A one-dimensional mixture of four Bose gases with contact repulsion

Spinless particles fill an infinite line, with ħ = 1, total density 1 and pair potentials λc δ(x − x′). We bound the ground-state energy per particle, E, at λ = 0.05, 0.1, 1 and 5.

Species | Density | Mass | c with A | c with B | c with C | c with D
A (boson) | 0.1 | 1 | 8 | 3 | 0 | 2
B (boson) | 0.2 | 1 | 3 | 4 | 4 | 3
C (boson) | 0.2 | 4 | 0 | 4 | 5 | 4
D (boson) | 0.5 | 2 | 2 | 3 | 4 | 4

Bounds on E and e(γ) are rounded outwards (lower ones down, upper ones up). Gaps come from the printed numbers.

A Lieb–Liniger gas of density n, inverse mass μ and coupling g has the energy density μn³e(γ)/2, with γ = g/(μn). Here e rises from γ at weak coupling to π²/3, and is enclosed from its integral equation, at the unrounded γ. The lowest state of any symmetry is bosonic, so this is a lower bound for any set of species that share μ and g. Split H into such pieces, where the μ's of those that hold a species add to at most its 1/mass, and the g's of those that hold a pair to at most its λc. The pieces' energies add to a lower bound.

λ | Piece | n | μ | g | γ | e(γ) ≥ | Energy
0.05 | ABD | 0.8 | 0.044 | 0.0079 | 0.224 | 0.18255 | 0.002056
0.05 | BCD | 0.9 | 0.25 | 0.1421 | 0.632 | 0.44405 | 0.040464
0.05 | AB | 0.3 | 0.37 | 0.05 | 0.450 | 0.33516 | 0.001674
0.05 | AD | 0.6 | 0.206 | 0.05 | 0.405 | 0.30584 | 0.006804
0.05 | A | 0.1 | 0.38 | 0.2921 | 7.69 | 2.1156 | 0.000402
So E ≥ 0.0514. Unused coupling: AB 0.0921, AD 0.0421, BC 0.0579, CC 0.1079, CD 0.0579.
0.1 | ABD | 0.8 | 0.098 | 0.046 | 0.587 | 0.4180 | 0.01049
0.1 | BCD | 0.9 | 0.25 | 0.254 | 1.13 | 0.7006 | 0.06384
0.1 | AB | 0.3 | 0.49 | 0.1 | 0.680 | 0.4717 | 0.00312
0.1 | AD | 0.6 | 0.152 | 0.1 | 1.10 | 0.6854 | 0.01125
0.1 | A | 0.1 | 0.26 | 0.554 | 21.3 | 2.753 | 0.00036
So E ≥ 0.0890. Unused coupling: AB 0.154, AD 0.054, BC 0.146, CC 0.246, CD 0.146.
1 | ABD | 0.8 | 0.22 | 1.2 | 6.82 | 2.021 | 0.1138
1 | BCD | 0.9 | 0.245 | 1.76 | 7.98 | 2.144 | 0.1915
1 | AB | 0.3 | 0.533 | 1 | 6.25 | 1.952 | 0.0140
1 | AD | 0.6 | 0.027 | 0.76 | 46.9 | 3.026 | 0.0088
1 | CD | 0.7 | 0.005 | 0.24 | 68.6 | 3.106 | 0.0027
1 | A | 0.1 | 0.22 | 5.04 | 229 | 3.233 | 0.0004
1 | B | 0.2 | 0.002 | 0.04 | 100 | 3.162 | 0.00003
1 | D | 0.5 | 0.003 | 0.04 | 26.7 | 2.849 | 0.0005
So E ≥ 0.331. Unused coupling: AB 0.8, AD 0.04, BC 2.24, BD 0.04, CC 3, CD 2.
5 | ABD | 0.8 | 0.25 | 6.7 | 33.5 | 2.930 | 0.1875
5 | BCD | 0.9 | 0.25 | 8.26 | 36.7 | 2.959 | 0.2696
5 | AB | 0.3 | 0.5 | 5 | 33.3 | 2.929 | 0.0198
5 | A | 0.1 | 0.25 | 28.3 | 1130 | 3.278 | 0.0004
So E ≥ 0.477. Unused coupling: AB 3.3, AD 3.3, BB 0.04, BC 11.74, BD 0.04, CC 16.74, CD 11.74, DD 5.04.

From above, a group of species shares one Lieb–Liniger wavefunction, with μ averaged over its particles and g over its pairs. Groups that overlap are independent, and add the mean field λc n n′ for each two of their species. Separate domains divide the line; n is then the density inside one, and its energy is weighted by its share.

λ | Group | Domain (share) | n | μ | g | γ | e(γ) ≤ | Energy
0.05 | A | 1 (0.27) | 10/27 | 1 | 0.4 | 1.08 | 0.6778 | 0.00465
0.05 | C | 1 (0.27) | 20/27 | 0.25 | 0.25 | 1.35 | 0.7996 | 0.01097
0.05 | BD | 2 (0.73) | 70/73 | 9/14 | 44/245 | 0.291 | 0.2301 | 0.04760
So E ≤ 0.0633.
0.1 | A | 1 (0.26) | 5/13 | 1 | 0.8 | 2.08 | 1.078 | 0.00797
0.1 | C | 1 (0.26) | 10/13 | 0.25 | 0.5 | 2.60 | 1.242 | 0.01837
0.1 | BD | 2 (0.74) | 35/37 | 9/14 | 88/245 | 0.591 | 0.4204 | 0.08464
So E ≤ 0.1110.
1 | A | 1 (0.22) | 5/11 | 1 | 8 | 17.6 | 2.661 | 0.0275
1 | C | 1 (0.22) | 10/11 | 0.25 | 5 | 22.0 | 2.769 | 0.0572
1 | BD | 2 (0.78) | 35/39 | 9/14 | 176/49 | 6.23 | 1.949 | 0.3532
So E ≤ 0.438.
5 | A | 1 (0.2) | 0.5 | 1 | 40 | 80.0 | 3.132 | 0.0392
5 | C | 1 (0.2) | 1 | 0.25 | 25 | 100 | 3.163 | 0.0791
5 | B | 2 (0.26) | 10/13 | 1 | 20 | 26.0 | 2.840 | 0.1680
5 | D | 3 (0.54) | 25/27 | 0.5 | 20 | 43.2 | 3.006 | 0.3221
So E ≤ 0.609.

Method | λ = 0.05 | λ = 0.1 | λ = 1 | λ = 5
E ≥, pieces of one species (0.03 s per λ) | 0.0219 | 0.0357 | 0.097 | 0.115
E ≥, pieces of up to two species (0.1 s) | 0.0392 | 0.0673 | 0.228 | 0.295
E ≥, pieces of up to three species (0.1 s) | 0.0514 | 0.0890 | 0.331 | 0.477
E ≥, pieces of up to four species (0.1 s) | 0.0514 | 0.0890 | 0.331 | 0.477
E ≤, all independent | 0.0730 | 0.1378 | 1.118 | 5.216
E ≤, one group | 0.0688 | 0.1243 | 0.568 | 0.865
E ≤, all apart | 0.0843 | 0.1484 | 0.585 | 0.826
E ≤, best grouping | 0.0633 | 0.1110 | 0.438 | 0.609
best gap/upper bound | 19% | 20% | 24% | 22%